A wire network of six cells at flux 1/8 per square

· · 1 · ·
2 3 1 1 ·
4 3 4 4 5
4 4 4 4 ·
· · 6 · ·

Equal digits mark the unit squares of one cell, and thin wires follow the cells' outlines. With f = 1/8 flux quanta per square, bound the lowest eigenvalue λ of (−i d/ds − a)², where a is the vector potential along a wire and junctions are Kirchhoff. In a superconductor, λ sets the Little–Parks shift of Tc.

Bounds are rounded outwards (lower ones down, upper ones up). Percentages come from the printed bounds.

From the picture's lower left corner, the junctions are at A(1, 4), B(2, 4), C(0, 3), D(1, 3), E(2, 3), F(4, 3), G(4, 2), H(2, 1), I(3, 1). A ring of length P whose flux is δ from an integer costs at least (2πδ/P)². Share out each wire's kinetic energy among rings:

cells enclosed | wires | P | flux | level | share | share×level ≥
1 | BE BF EF | 8 | 3/8 | 9π²/1024 | 3/10 | 0.0260
2 | AC AD CD | 4 | 1/8 | π²/256 | 1/5 | 0.0077
3 | AB AD BE DE | 6 | 1/4 | π²/144 | 1/10 | 0.0068
5 | FG FG′ | 4 | 1/8 | π²/256 | 1/2 | 0.0192
6 | HI HI′ | 4 | 1/8 | π²/256 | 1/2 | 0.0192
2, 3 | AB AC BE CD DE | 8 | 3/8 | 9π²/1024 | 1/5 | 0.0173
1, 3, 4 | AB AD BF CD CH FG GI HI | 16 | 3/2 | π²/256 | 2/5 | 0.0154
1, 2, 3, 4 | AB AC BF CH FG GI HI | 16 | 13/8 | 9π²/4096 | 1/10 | 0.0021
1, 4, 5, 6 | BE BF CD CH DE FG′ GI HI′ | 22 | 3/2 | π²/484 | 1/5 | 0.0040
2, 4, 5, 6 | AC AD CH DE EF FG′ GI HI′ | 20 | 5/4 | π²/1600 | 1/10 | 0.0006
2, 3, 4, 5, 6 | AB AC BE CH EF FG′ GI HI′ | 18 | 3/2 | π²/324 | 1/5 | 0.0060

No wire's shares may exceed 1 in all, and each wire collects share×level from every ring through it. The phase θ is for later.

wire | cells beside it | ℓ | θ = 2πf∫x dy | share used | cost per probability
AB | 3 | 1 | 0 | 1 | 0.0068 + 0.0173 + 0.0154 + 0.0021 + 0.0060 = 0.0476
AC | 2 | 2 | 0 | 4/5 | 0.0077 + 0.0173 + 0.0021 + 0.0006 + 0.0060 = 0.0337
AD | 2, 3 | 1 | −π/4 | 4/5 | 0.0077 + 0.0068 + 0.0154 + 0.0006 = 0.0305
BE | 1, 3 | 1 | −π/2 | 1 | 0.0260 + 0.0068 + 0.0173 + 0.0040 + 0.0060 = 0.0601
BF | 1 | 5 | −5π/4 | 1 | 0.0260 + 0.0154 + 0.0021 + 0.0040 = 0.0475
CD | 2, 4 | 1 | 0 | 1 | 0.0077 + 0.0173 + 0.0154 + 0.0040 = 0.0444
CH | 4 | 4 | 0 | 1 | 0.0154 + 0.0021 + 0.0040 + 0.0006 + 0.0060 = 0.0281
DE | 3, 4 | 3 | π/4 | 3/5 | 0.0068 + 0.0173 + 0.0040 + 0.0006 = 0.0287
EF | 1, 4 | 2 | 0 | 3/5 | 0.0260 + 0.0006 + 0.0060 = 0.0326
FG | 4, 5 | 1 | −π | 1 | 0.0192 + 0.0154 + 0.0021 = 0.0367
FG′ | 5 | 3 | −5π/4 | 1 | 0.0192 + 0.0040 + 0.0006 + 0.0060 = 0.0298
GI | 4 | 2 | −π | 1 | 0.0154 + 0.0021 + 0.0040 + 0.0006 + 0.0060 = 0.0281
HI | 4, 6 | 1 | 0 | 1 | 0.0192 + 0.0154 + 0.0021 = 0.0367
HI′ | 6 | 3 | π/4 | 1 | 0.0192 + 0.0040 + 0.0006 + 0.0060 = 0.0298

The cheapest wire bounds the whole, so λ ≥ 0.0281, set by CH and GI. From above, London's trial state has constant modulus. If its phase winds (0, 0, 0, 1, 0, 0) times around the cells, its loop currents 2πj obey Kirchhoff's equations, with lengths as resistances and winding − flux as the source:

8j₁ − j₃ − 2j₄ = −3/8
4j₂ − j₃ − j₄ = −1/8
−j₁ − j₂ + 6j₃ − 3j₄ = −1/4
−2j₁ − j₂ − 3j₃ + 14j₄ − j₅ − j₆ = 1 − 7/8
−j₄ + 4j₅ = −1/8
−j₄ + 4j₆ = −1/8

Thus j ≈ (−0.06243, −0.05606, −0.07403, −0.02522, −0.03756, −0.03756), and Σj×(right side) ≈ 0.055164. Times 4π², over the total length 30, this gives λ ≤ 0.07260. The windings (1, 0, 0, 1, 0, 0) give the next-lowest value, 0.08980.

Solving on each wire gives an exact count. The levels below k² number Σ⌊kℓ/π⌋ plus the negative pivots of the Hermitian matrix with diagonal Σ cot kℓ and off-diagonals −Σexp(iθ)/sin kℓ.

Here every kℓ is below π, so only the pivots count.

k | pivots, A to I | count
0.2321 | 10.5, 7.09, 6.38, 3.09, 3.46, 6.92, 2.96, 5.44, 0.0015 | 0
0.2322 | 10.5, 7.09, 6.37, 3.09, 3.46, 6.92, 2.95, 5.44, −0.0013 | 1

The count gives 0.053870 ≤ λ ≤ 0.053917. The rings reach 52% of that upper bound, and London's exceeds it by 35%.

The three methods at this and other fields:

flux f | rings' bound, best shares | λ | London's bound | windings
1/12 | 0.0147 | 0.0289 to 0.0290 | 0.0314 | (0, 0, 0, 1, 0, 0)
1/8 | 0.0301 | 0.053870 to 0.053917 | 0.0726 | (0, 0, 0, 1, 0, 0)
1/6 | 0.0401 | 0.0749 to 0.0750 | 0.108 | (1, 0, 0, 1, 0, 0)
1/4 | 0.0379 | 0.109 to 0.110 | 0.144 | (1, 0, 0, 2, 0, 0)
1/3 | 0.0191 | 0.105 to 0.106 | 0.148 | (1, 0, 1, 2, 0, 0)
5/12 | 0.0233 | 0.123 to 0.124 | 0.192 | (1, 0, 1, 3, 0, 0)
1/2 | 0.0464 | 0.170 to 0.171 | 0.295 | (2, 0, 1, 4, 0, 0)